A moment bootstrap for the t–J model on the three-leg ladder at n = 5/6

Spin-½ electrons move on an infinite one-dimensional lattice with sites A, B and C in each cell, and the operators c are projected so that no site is doubly occupied. Each cell's bonds, with the far end's cell offset in brackets, are of three types:
  α (legs): A–A(1), C–C(1)
  β (legs): B–B(1)
  γ (rungs): A–B, B–C
Coordination numbers are 3 for A and C, and 4 for B.

  H = Σ_bonds [−t T_ij + J(S_i·S_j − (1/4) n_i n_j)],

with T_ij = Σ_σ (c†_iσ c_jσ + h.c.), n_i = n_i↑ + n_i↓ and S_i the spin at i. Here t = 1 and J = 0.5. There are n = 5/6 electrons per site, or 5/2 per cell, and e is the ground-state energy per site. Which families of operators raise the lower bound on e most?

Bounds on e are rounded outwards (lower ones down, upper ones up). Gaps and percentages come from the rounded bounds.

For any operators O_a, the matrix ⟨O_a† O_b⟩ is positive semidefinite. The expectation values (moments) of a ground state averaged over the symmetries of H obey this. So the least energy of all symmetric moments that do, and that have the given density, is a lower bound, which a sum of squares certifies. Sites are named by position, so B1 is site B of cell 1. The equations of motion
  [c↑(A1), H] = −[c↑(A0) + c↑(B1) + c↑(A2)] − 0.125 [n(A0) + n(B1) + n(A2)] c↑(A1) + 0.25([S(A0) + S(B1) + S(A2)]·σ c(A1))↑ + 0.5 n(A1) [c↑(A0) + c↑(B1) + c↑(A2)] − (S(A1)·σ [c(A0) + c(B1) + c(A2)])↑,
  [c↑(B1), H] = −[c↑(B0) + c↑(A1) + c↑(C1) + c↑(B2)] − 0.125 [n(B0) + n(A1) + n(C1) + n(B2)] c↑(B1) + 0.25([S(B0) + S(A1) + S(C1) + S(B2)]·σ c(B1))↑ + 0.5 n(B1) [c↑(B0) + c↑(A1) + c↑(C1) + c↑(B2)] − (S(B1)·σ [c(B0) + c(A1) + c(C1) + c(B2)])↑
suggest which O to try, with σ the Pauli matrices.

Positive density matrices on single bonds, kept throughout, give e ≥ −1.1144. At that optimum the amplitudes g = ⟨c†_i↑ c_j↑⟩ around site B have Σg² = 2 × 0.103² + 2 × 0.087² ≈ 0.036, within Pauli's limit ⟨n↑⟩(1 − ⟨n↑⟩) = 0.397 × 0.603 ≈ 0.239. Operators are taken from windows: those of radius 0 to 7, counted in bonds, around the site A0 hold 1, 4, 9, 15, 21, 27, 33 and 39 sites. Taking as O every c_i and c†_i in the largest window gains nothing at this precision. That optimum has Σg² = 2 × 0.103² + 2 × 0.087² ≈ 0.036. The site is empty, spin up or spin down with probabilities 0.206, 0.397 and 0.397, and Cauchy–Schwarz limits Σg² to 0.206 × 0.397 ≈ 0.082.

Upper bounds come from trial states. Uncorrelated sites, filled at random, have energy −125/864. A Fermi sea with one fixed spin direction on each site in a doubled cell (a net spin of 0.08 per site, densities that differ by up to 0.38 on equivalent sites) gives e ≤ −0.5388. Matrix-product states of bond dimension 16, 40 and 100 give e ≤ −0.6807, −0.7012 and −0.7132. A gap is the distance from a lower bound to −0.7132, relative to the energy −125/864 + 0.7132 ≈ 0.5685 gained over the uncorrelated sites.

Each round now tries every remaining family and keeps the best. One-site operators fill the window of radius 3, and the others that of radius 2, which has 10 bonds. Here a pair i, j is a bond; a triple i, j, k is any three connected sites; l is two bonds from i; ñ_i = n_i − 2/3. Adjoints and all spin components are included. The 5-site ρ is the density matrix of the sites A0 B0 C0 A1 B1. A ground state also has ⟨[H, O]⟩ = 0, which is tried for number-conserving O of low degree whose equation needs no new moments. Trials above a size limit were skipped. Each entry is the rise of the rounded lower bound, in percent of the distance 0.4012 from −1.1144 to the upper bound, and 0 stands for anything under 0.05.
family | new moments at first | round 1 | round 2 | round 3 | round 4
{n_i, S_i, c†_i c_j} | 152 | 20.1 | 0 | 1.0 | 0
c_i c_j | 36 | 0 | 1.0 | 0.4 | 0
ñ_i c_j | 171 | 0 | 1.9 | 2.5 | kept
S_i c_j | 220 | 68.9 | kept | kept | kept
S_i S_j | 45 | 32.0 | 0 | 0 | 0
ñ_i ñ_j c_k | 766 | 0 | 1.4 | not tried | not tried
c†_i c_l | 107 | 0 | 0 | 0 | 0
S_i c_l | 353 | 0 | 4.8 | kept | kept
5-site ρ | 484 | 63.0 | 4.5 | 2.4 | 1.2
⟨[H, O]⟩ = 0 | 0 | no equations | no equations | 0 | 0
Once S_i c_j is in, the gain from S_i c_l grows from 0% to 4.8%. Once S_i c_j is in, the gain from ñ_i c_j grows from 0% to 1.9%. Most of what 5-site ρ offered in round 1 is also supplied by S_i c_j. Most of what S_i S_j offered in round 1 is also supplied by S_i c_j.

In the ladder each row adds to those above it. The last columns are some uncertified means at one optimum. Sums and limits use their unrounded values.
added | moments | largest matrix | seconds for this solve alone | lower bound | gap | S_i·S_j on α | T_ij on β | S_i·S_j on β | T_ij on γ | S_i·S_j on γ | Σg² | its Cauchy–Schwarz limit
bonds only | 11 | 2 | <0.1 | −1.1144 | 71% | −0.530 | 0.413 | −0.440 | 0.348 | −0.485 | 0.036 | 0.082
c_i | 61 | 39 | <0.1 | −1.1144 | 71% | −0.530 | 0.413 | −0.440 | 0.348 | −0.485 | 0.036 | 0.082
S_i c_j | 281 | 59 | 0.2 | −0.8379 | 22% | −0.309 | 0.321 | −0.241 | 0.270 | −0.241 | 0.022 | 0.078
S_i c_l | 800 | 85 | 0.9 | −0.8188 | 19% | −0.292 | 0.320 | −0.208 | 0.267 | −0.227 | 0.022 | 0.077
ñ_i c_j | 1135 | 105 | 2 | −0.8087 | 17% | −0.291 | 0.323 | −0.203 | 0.265 | −0.212 | 0.022 | 0.079
5-site ρ | 1480 | 105 | 3 | −0.8037 | 16% | −0.295 | 0.320 | −0.217 | 0.260 | −0.195 | 0.021 | 0.078
A spin with four neighbours has Σ_j S_i·S_j ≥ −1.5. In the row 'c_i', site B holds a spin with probability 0.794, which allows −1.191, yet the sum is −1.851. The later rows respect this to 0.01 at that site.

From the bound −0.8037 after round 4, leaving out S_i c_j costs 0.0522; c_i costs 0.0265; S_i c_l costs 0.0112; ñ_i c_j costs 0.0054; 5-site ρ costs 0.0050.

The gap 0.0905 of the best bound splits among the terms of H by the difference of their uncertified means:
term | coefficient per site | mean in the bound | in the best trial state | part of the gap
T_ij on α bonds | −2/3 | 0.2767 | 0.2252 | 0.034
S_i·S_j on α bonds | 1/3 | −0.2945 | −0.2530 | 0.014
T_ij on β bonds | −1/3 | 0.3198 | 0.2607 | 0.020
S_i·S_j on β bonds | 1/6 | −0.2168 | −0.1690 | 0.008
T_ij on γ bonds | −2/3 | 0.2597 | 0.2387 | 0.014
S_i·S_j on γ bonds | 1/3 | −0.1951 | −0.1904 | 0.002
Three smaller terms, not listed, make up −0.001.

Result: −0.8037 ≤ e ≤ −0.7132, a gap of 16%. The best mean-field energy found, −0.5388, is too high by 0.1744 to 0.2649.